A ring of 22 squares around 1/4 of a flux quantum

· · · A B C
D E F G H ·
I J ○ ○ K ·
L ○ ○ ○ M ·
N O P Q R ·
S T U V · ·

A flux f = 1/4 threads the hole ○, and the lettered unit squares are field-free, with Neumann walls. Bound the lowest eigenvalue λ₁ of the continuum magnetic Laplacian.

Bounds, including those on the difference between two levels, are rounded outwards (lower ones down, upper ones up). Gaps and that difference come from the printed bounds.

For an upper bound, let ψ have constant modulus, and let its phase change only across the strips from the hole to the outside: F, K, L and M of length 1; AG, EJ, IJ, OT, PU and QV of length 2. They cross at right angles in J, and add like resistors, to Σ1/length = 7, so λ₁ ≤ (π/2)²/(22×7) ≤ 0.0161.

From below, split ψ into its means on the squares and a remainder, which costs at least π². That gives 1/λ₁ ≤ 1/a + 1/π², where a is the lowest level of the squares' graph Laplacian, with the phase π/2 on NO and ST. Less 0.00958, that matrix has these Gaussian pivots:

square | neighbours | diagonal | pivot
A | B G | 1.99042 | 1.990
B | A C H | 2.99042 | 2.488
C | B | 0.99042 | 0.588
D | E I | 1.99042 | 1.990
E | D F J | 2.99042 | 2.488
F | E G | 1.99042 | 1.588
G | A F H | 2.99042 | 1.688
H | B G K | 2.99042 | 1.250
I | D J L | 2.99042 | 2.343
J | E I | 1.99042 | 0.708
K | H M | 1.99042 | 1.128
L | I N | 1.99042 | 1.104
M | K R | 1.99042 | 1.078
N | L O S | 2.99042 | 2.062
O | N P T | 2.99042 | 2.505
P | O Q U | 2.99042 | 2.591
Q | P R V | 2.99042 | 2.605
R | M Q | 1.99042 | 0.666
S | N T | 1.99042 | 1.383
T | O S U | 2.99042 | 1.411
U | P T V | 2.99042 | 1.356
V | Q U | 1.99042 | 9.5×10⁻⁵

All 22 are positive, so a > 0.00958 and λ₁ ≥ 0.00957. On Crouzeix–Raviart triangles of diameter h:

h | edges | Liu's bound | linear Ritz | gap/Ritz | time
1 | 149 | 0.0104 | 0.0127 | 18% | 30 ms
1/2 | 562 | 0.01096 | 0.01185 | 7.5% | 50 ms
1/4 | 2180 | 0.01120 | 0.01156 | 3.1% | 80 ms
1/8 | 8584 | 0.01130 | 0.01145 | 1.3% | 0.4 s

Given Liu's bound on a higher level, Lehmann–Goerisch with quartic elements encloses two.

f | graph bound | given | λ₁ | λ₂ | strips' bound
1/10 | 0.00153 | λ₃ ≥ 0.228 | 0.001831 to 0.001832 | 0.1249 to 0.1250 | π²/3850 ≤ 0.00257
1/5 | 0.00614 | λ₃ ≥ 0.248 | 0.007298 to 0.007299 | 0.1057 to 0.1058 | 2π²/1925 ≤ 0.0103
1/4 | 0.00957 | λ₃ ≥ 0.259 | 0.01137 to 0.01138 | 0.09494 to 0.09495 | π²/616 ≤ 0.0161
3/10 | 0.0136 | λ₃ ≥ 0.269 | 0.01631 to 0.01632 | 0.08411 to 0.08412 | 9π²/3850 ≤ 0.0231
2/5 | 0.0240 | λ₃ ≥ 0.285 | 0.02869 to 0.02870 | 0.06346 to 0.06347 | 8π²/1925 ≤ 0.0411
9/20 | 0.0301 | λ₃ ≥ 0.29 | 0.03593 to 0.03595 | 0.05408 to 0.05409 | 81π²/15400 ≤ 0.0520
1/2 | 0.0348 | λ₃ ≥ 0.291 | 0.04176 to 0.04177 | 0.04754 to 0.04755 | π²/154 ≤ 0.0641

At f = 1/2 they avoid crossing by 0.00577 to 0.00579, and the lower quartic state has these probabilities, in percent and uncertified:

  ·   ·   · 0.5 0.2 0.2
5.2 4.1 2.1 0.6 0.1   ·
6.0 5.1   ○   ○ 0.3   ·
7.4   ○   ○   ○ 1.8   ·
8.5 8.4 7.6 5.9 3.8   ·
8.9 8.6 7.8 6.9   ·   ·